Energy bounds for the spin-1 XX–Ising chain with bonds from the substitution A → AB, B → BABB

An infinite chain has spins Sₙ of length 1 (ħ = 1). A bond of type A adds 0.5 (SˣₙSˣₙ₊₁ + SʸₙSʸₙ₊₁) to H, and one of type B adds SᶻₙSᶻₙ₊₁. The letters are those of the infinite word that A → AB, B → BABB generates. Bound the ground-state energy per site, e.

Bounds are rounded outwards (lower ones down, upper ones up). Gaps come from the printed bounds.

The word begins ABBABBBABBABBABBBABBBABB. The letter counts transform by [[1, 1], [1, 3]], with leading eigenvalue 2 + √2, so A and B have frequencies (2 − √2)/2 and √2/2. Counting longer words in the substituted ones gives theirs likewise. Share each term equally among the windows of three spins that hold it. H is the sum of the windows' operators, so e is at least the mean of their lowest levels.

bonds | frequency | operator | lowest level
AB | (2 − √2)/2 | 0.25 (Sˣ₁Sˣ₂ + Sʸ₁Sʸ₂) + 0.5 Sᶻ₂Sᶻ₃ | −√6/4 ≈ −0.6124
BA | (2 − √2)/2 | 0.5 Sᶻ₁Sᶻ₂ + 0.25 (Sˣ₂Sˣ₃ + Sʸ₂Sʸ₃) | −√6/4 ≈ −0.6124
BB | −1 + √2 | 0.5 Sᶻ₁Sᶻ₂ + 0.5 Sᶻ₂Sᶻ₃ | −1

So e ≥ −0.7730.

On four spins equal shares give −0.7629. Shares may depend on the word, if they still add up along the chain. These optimized and rounded ones do better:

bonds | frequency | operator | lowest level
ABB | (2 − √2)/2 | 0.2 (Sˣ₁Sˣ₂ + Sʸ₁Sʸ₂) + 0.7 Sᶻ₂Sᶻ₃ | −√57/10 ≈ −0.7550
BAB | (2 − √2)/2 | 0.3 Sᶻ₁Sᶻ₂ + 0.1 (Sˣ₂Sˣ₃ + Sʸ₂Sʸ₃) + 0.3 Sᶻ₃Sᶻ₄ | −√38/10 ≈ −0.6164
BBA | (2 − √2)/2 | 0.7 Sᶻ₂Sᶻ₃ + 0.2 (Sˣ₃Sˣ₄ + Sʸ₃Sʸ₄) | −√57/10 ≈ −0.7550
BBB | (−4 + 3√2)/2 | Sᶻ₂Sᶻ₃ | −1

So e ≥ −0.7442.

On five spins equal shares give −0.7578. These optimized and rounded ones do better:

bonds | frequency | operator | lowest level
ABBA | 3 − 2√2 | 0.15 (Sˣ₁Sˣ₂ + Sʸ₁Sʸ₂) + 0.55 Sᶻ₂Sᶻ₃ + 0.55 Sᶻ₃Sᶻ₄ + 0.15 (Sˣ₄Sˣ₅ + Sʸ₄Sʸ₅) | −√139/10 ≈ −1.1790
ABBB | (−4 + 3√2)/2 | 0.15 (Sˣ₁Sˣ₂ + Sʸ₁Sʸ₂) + 0.55 Sᶻ₂Sᶻ₃ + 0.5 Sᶻ₃Sᶻ₄ | −(10 + √139)/20 ≈ −1.0895
BABB | (2 − √2)/2 | 0.25 Sᶻ₁Sᶻ₂ + 0.1 (Sˣ₂Sˣ₃ + Sʸ₂Sʸ₃) + 0.2 Sᶻ₃Sᶻ₄ | −√89/20 ≈ −0.4717
BBAB | (2 − √2)/2 | 0.2 Sᶻ₂Sᶻ₃ + 0.1 (Sˣ₃Sˣ₄ + Sʸ₃Sʸ₄) + 0.25 Sᶻ₄Sᶻ₅ | −√89/20 ≈ −0.4717
BBBA | (−4 + 3√2)/2 | 0.5 Sᶻ₂Sᶻ₃ + 0.55 Sᶻ₃Sᶻ₄ + 0.15 (Sˣ₄Sˣ₅ + Sʸ₄Sʸ₅) | −(10 + √139)/20 ≈ −1.0895

So e ≥ −0.7430.

From above, cut the chain into blocks in symmetrized ground states, so that cut bonds average to zero. For example, open blocks have ground energies −0.707 for A, −1.000 for B, −2.225 for ABB, −2.121 for BAB and −3.000 for BBB. Optimized cuts give e ≤ −0.474 for blocks of up to 2 spins, −0.707 for 4, −0.717 for 6, −0.724 for 8 and −0.730 for 10. With up to six, the main blocks are BBABB (51% of the spins) and BBB (48%). After 5 substitutions A and B become blocks of 232 and 560 spins that tile the chain with the frequencies of A and B. On them, matrix-product states of bond dimension 16 have energies of at most −171.35 and −414.89, so the mean energy over the mean length gives e ≤ −0.7405.

In the optimized lower bounds below, each window may pass to the next any operator on their common spins, which can beat the shares printed above. A gap is the distance to −0.7405, as a fraction of |e| ≈ 0.7405.

spins | words | equal shares | gap | optimized | gap | time
3 | 3 | −0.7730 | 4.4% | −0.7494 | 1.2% | 0.2 s
4 | 4 | −0.7629 | 3.0% | −0.7427 | 0.30% | 0.4 s
5 | 5 | −0.7578 | 2.3% | −0.7427 | 0.30% | 3 s

Hence −0.7427 ≤ e ≤ −0.7405. The lower bound comes from the optimized windows of four spins in this table, by a separate certificate that is not printed.